Proving Temple's hypothesis for ¹A₁, ³B₂ and ¹B₂ in Li₂⁴⁺ beside a charge −1 (equilateral triangle, R = 0.6 bohr)

Two electrons move in the continuum around fixed point charges: Li(1), Li(2) and X form an equilateral triangle of side R, where R = 0.6. In atomic units Ĥ = h₁ + h₂ + 1/r₁₂, with h = −∇²/2 − 3/r_Li(1) − 3/r_Li(2) + 1/r_X. Energies omit the Coulomb energy among the centres, −2·3/0.6 + 9/0.6 = 5. The point group is C2v, with Li(1) at (0, 0.30, −0.07), Li(2) at (0, −0.30, −0.07) and X at (0, 0, 0.45). In each of the sectors ¹A₁ (totally symmetric), ³B₂ (transforming like y) and ¹B₂, the levels are E₀ ≤ E₁ ≤ …, with each multiplet counted once. How much repulsion must a bound on E₁ keep for Temple's inequality to bound E₀?

Bounds are rounded outwards (lower ones and ρ down, upper ones up). Gaps and widths come from the printed numbers, and the gaps are rounded up.

For a normalized ψ of K symmetrized correlated Gaussians, λ = ⟨Ĥ⟩ is an upper bound and r = (Ĥ − λ)ψ is the residual. If λ < ρ ≤ E₁, then (Ĥ − E₀)(Ĥ − ρ) ≥ 0, which gives Temple's E₀ ≥ λ − ‖r‖²/(ρ − λ). Even with half its kinetic energy, h is certified to stay above −13.7. So with T the electrons' kinetic energy and any s > 0, Ĥ + c ≥ (T + s)/2 for c = 27.4 + s/2. Dividing the product by Ĥ + c discounts the residual's short wavelengths, and gives the weighted bound E₀ ≥ λ − μ(ρ + c)/(ρ − λ) for a certified μ ≥ 2⟨r|(T + s)⁻¹|r⟩. Both norms are rounded up far enough to cover the rounding of λ.

The states of h below −0.64 are counted by the eigenvalues above 1 of its Birman–Schwinger kernel. Expanding that in 1950 Sturmians, with a bound on the rest, shows that eigenvalue number 31 is at most 0.945, so there are only 30: 13×a₁ + 7×b₂ + 7×b₁ + 3×a₂. Gaussian orbitals |i⟩ approximate those, and 3×b₂ + b₁ + a₂ + 3×a₁ more, marked °, allow for correlation. Bounds on their residuals prove h ≥ Σ eᵢ|i⟩⟨i| − 0.64(1 − P), where P projects on all 38. These are the main ones used below, with their radius about the centre of |charge|, their mean inverse distance from each kind of centre (which shows where they sit) and their e:

orbital | √⟨r²⟩ | ⟨1/r_Li(1)⟩ | ⟨1/r_X⟩ | e
1a₁ | 0.518 | 2.66 | 1.61 | −8.742
1b₂ | 0.792 | 2.06 | 1.26 | −4.576
2a₁ | 1.34 | 1.03 | 0.91 | −2.803
3a₁ | 1.5 | 0.88 | 0.90 | −2.477
2b₂ | 2.2 | 0.70 | 0.55 | −1.698
4a₁ | 2.1 | 0.61 | 0.57 | −1.460
3b₂ | 2.2 | 0.57 | 0.57 | −1.405
6a₁ | 3.0 | 0.49 | 0.45 | −1.301
4b₂ | 4.3 | 0.37 | 0.31 | −0.900
12a₁ | 5.2 | 0.29 | 0.27 | −0.746
8b₂° | 2.2 | 1.44 | 0.92 | −0.240
14a₁° | 2.0 | 1.54 | 1.20 | 0.194
10b₂° | 0.80 | 2.91 | 1.40 | 4.120

Without repulsion a configuration has its bare energy, the sum of its e. A state with an electron outside P is only known to lie above −8.742 − 0.64 = −9.382, a ceiling on every bound from these orbitals. Bazley's projection restores part of the repulsion: by Cauchy–Schwarz, 1/r₁₂ is at least the operator that is (Q r₁₂ Q)⁻¹ on a set Q of configurations and 0 elsewhere, so that replacement lowers every level. A bound is set either by an eigenvalue of the matrix inside Q or by something left outside. Q starts from the lowest two configurations. Each later step adds the lowest one outside if that holds the bound down, and otherwise the one that gains most at that step. The first few give a certificate: with their bare energies D on a diagonal and a rounded matrix M ≥ Q r₁₂ Q, completing squares in D + M⁻¹ − x leaves as many negative ones as there are eigenvalues below x. That is done with the exact M⁻¹ and shown rounded, without terms under 0.0005, and rounding M and x can leave it a little below the table's row for the same configurations. The conclusions use each table's last row, and not these short certificates. Each table also shows how far below λ the two bounds on E₀ fall with that ρ, rounded up.

¹A₁ has 16·17/2 (a₁⊗a₁) + 10·11/2 (b₂⊗b₂) + 8·9/2 (b₁⊗b₁) + 4·5/2 (a₂⊗a₂) = 237 configurations. With K = 256 (64 s), λ = −15.5476822, ‖r‖² = 0.476, s = 5, c = 29.9 and μ = 2.85×10⁻⁶.

added to Q | its bare energy | ρ set by | ρ | ρ − λ | Temple gap | weighted gap
nothing |  | 1a₁ 2a₁ | −11.545 | 4.0026822 | 0.119 | 0.0000131
(1a₁)² | −8.742 − 8.742 = −17.484 | 1a₁ 2a₁ | −11.545 | 4.0026822 | 0.119 | 0.0000131
1a₁ 2a₁ | −8.742 − 2.803 = −11.545 | 1a₁ 3a₁ | −11.219 | 4.3286822 | 0.110 | 0.0000123
1a₁ 3a₁ | −8.742 − 2.477 = −11.219 | Q's matrix | −10.733 | 4.8146822 | 0.0989 | 0.0000114
1a₁ 6a₁ | −8.742 − 1.301 = −10.043 | Q's matrix | −10.710 | 4.8376822 | 0.0984 | 0.0000114
1a₁ 14a₁° | −8.742 + 0.194 = −8.548 | Q's matrix | −10.688 | 4.8596822 | 0.0980 | 0.0000113
1a₁ 12a₁ | −8.742 − 0.746 = −9.488 | Q's matrix | −10.673 | 4.8746822 | 0.0977 | 0.0000113
all 237 |  | Q's matrix | −10.623 | 4.9246822 | 0.0967 | 0.0000112

Dropping the repulsion already gives ρ > λ. For the first three, with x = −10.734:

rows of M | rows of M⁻¹, to four decimals | diagonal of D + M⁻¹ − x
0.649  −0.083  −0.144 | 1.5846  0.0934  0.1436 | −5.1654
−0.083  1.231  0.115 | 0.0934  0.8237  −0.0537 | 0.0127
−0.144  0.115  1.514 | 0.1436  −0.0537  0.6782 | 0.1932

The quadratic form is about −5.165(v₁ − 0.018v₂ − 0.028v₃)² + 0.197(v₃ − 0.259v₂)² + 0.0011v₂². Outside Q nothing is below 1a₁ 4a₁ at −10.202, so E₁ ≥ −10.734, against the table's −10.733.

³B₂ has 16·10 (a₁⊗b₂) + 8·4 (b₁⊗a₂) = 192 configurations. With K = 256 (61 s), λ = −12.1559172, ‖r‖² = 0.424, s = 5, c = 29.9 and μ = 6.09×10⁻⁶.

added to Q | its bare energy | ρ set by | ρ | ρ − λ | Temple gap | weighted gap
nothing |  | 1a₁ 2b₂ | −10.440 | 1.7159172 | 0.248 | 0.0000691
1a₁ 1b₂ | −8.742 − 4.576 = −13.318 | 1a₁ 2b₂ | −10.440 | 1.7159172 | 0.248 | 0.0000691
1a₁ 2b₂ | −8.742 − 1.698 = −10.440 | 1a₁ 3b₂ | −10.147 | 2.0089172 | 0.212 | 0.0000599
1a₁ 3b₂ | −8.742 − 1.405 = −10.147 | Q's matrix | −9.956 | 2.1999172 | 0.193 | 0.0000553
1a₁ 4b₂ | −8.742 − 0.900 = −9.642 | Q's matrix | −9.944 | 2.2119172 | 0.192 | 0.0000550
1a₁ 8b₂° | −8.742 − 0.240 = −8.982 | Q's matrix | −9.928 | 2.2279172 | 0.191 | 0.0000546
1a₁ 10b₂° | −8.742 + 4.120 = −4.622 | Q's matrix | −9.922 | 2.2339172 | 0.190 | 0.0000545
all 192 |  | Q's matrix | −9.911 | 2.2449172 | 0.189 | 0.0000543

Dropping the repulsion already gives ρ > λ. For the first three, with x = −9.957:

rows of M | rows of M⁻¹, to four decimals | diagonal of D + M⁻¹ − x
0.983  −0.186  0.020 | 1.0346  0.0907  −0.0078 | −2.3264
−0.186  2.117  −0.046 | 0.0907  0.4805  0.0096 | −0.0025
0.020  −0.046  2.122 | −0.0078  0.0096  0.4715 | 0.2815

The quadratic form is about −2.326(v₁ − 0.039v₂ + 0.003v₃)² + 0.282(v₃ + 0.033v₂)² + 0.0008v₂². Outside Q nothing is below 1a₁ 4b₂ at −9.642, so E₁ ≥ −9.957, against the table's −9.956.

¹B₂ has 16·10 (a₁⊗b₂) + 8·4 (b₁⊗a₂) = 192 configurations. With K = 256 (64 s), λ = −11.537549, ‖r‖² = 0.499, s = 5, c = 29.9 and μ = 9.36×10⁻⁶.

added to Q | its bare energy | ρ set by | ρ | ρ − λ | Temple gap | weighted gap
nothing |  | 1a₁ 2b₂ | −10.440 | 1.097549 | 0.455 | 0.000166
1a₁ 1b₂ | −8.742 − 4.576 = −13.318 | 1a₁ 2b₂ | −10.440 | 1.097549 | 0.455 | 0.000166
1a₁ 2b₂ | −8.742 − 1.698 = −10.440 | 1a₁ 3b₂ | −10.147 | 1.390549 | 0.359 | 0.000133
1a₁ 3b₂ | −8.742 − 1.405 = −10.147 | Q's matrix | −9.933 | 1.604549 | 0.311 | 0.000117
1a₁ 8b₂° | −8.742 − 0.240 = −8.982 | Q's matrix | −9.916 | 1.621549 | 0.308 | 0.000116
1a₁ 4b₂ | −8.742 − 0.900 = −9.642 | Q's matrix | −9.893 | 1.644549 | 0.304 | 0.000114
1a₁ 10b₂° | −8.742 + 4.120 = −4.622 | Q's matrix | −9.880 | 1.657549 | 0.302 | 0.000114
all 192 |  | Q's matrix | −9.857 | 1.680549 | 0.297 | 0.000112

Dropping the repulsion already gives ρ > λ. For the first three, with x = −9.934:

rows of M | rows of M⁻¹, to four decimals | diagonal of D + M⁻¹ − x
0.710  −0.236  0.025 | 1.4634  0.1638  −0.0138 | −1.9206
−0.236  2.105  −0.045 | 0.1638  0.4936  0.0086 | −0.0124
0.025  −0.045  2.119 | −0.0138  0.0086  0.4723 | 0.2593

The quadratic form is about −1.921(v₁ − 0.085v₂ + 0.007v₃)² + 0.259(v₃ + 0.028v₂)² + 0.0014v₂². Outside Q nothing is below 1a₁ 4b₂ at −9.642, so E₁ ≥ −9.934, against the table's −9.933.

Below, E₀ is enclosed by λ and the smallest gap. Separate Ritz calculations bound E₁ from above. The width of E₀'s enclosure is given relative to the ionization energy (the ion's ground energy, from a separate trial function, less this level's upper bound: −8.738 + 15.547 = 6.809 for ¹A₁, −8.738 + 12.155 = 3.417 for ³B₂, −8.738 + 11.537 = 2.799 for ¹B₂).

sector | leading configurations of E₀ → E₁ (uncertified) | E₀ | width | E₁ | E₁ − E₀
¹A₁ | (1a₁)² (98%) → 1a₁ 2a₁ (87%) | [−15.5476934, −15.5476822] | 0.00016% | [−10.623, −10.579] | [4.924, 4.969]
³B₂ | 1a₁ 1b₂ (99%) → 1a₁ 2b₂ (94%) | [−12.1559715, −12.1559172] | 0.0016% | [−9.911, −9.889] | [2.244, 2.267]
¹B₂ | 1a₁ 1b₂ (94%) → 1a₁ 2b₂ (84%) | [−11.537661, −11.537549] | 0.0040% | [−9.857, −9.807] | [1.680, 1.731]

The second Ritz value of ψ's Gaussians, −10.474 in ¹A₁, −9.862 in ³B₂ and −9.800 in ¹B₂, is above E₁ and would be a false ρ. The lowest triplet is ³B₂, as the same methods give ³B₁ ≥ −10.778, ³A₁ ≥ −10.717 and ³A₂ ≥ −9.670.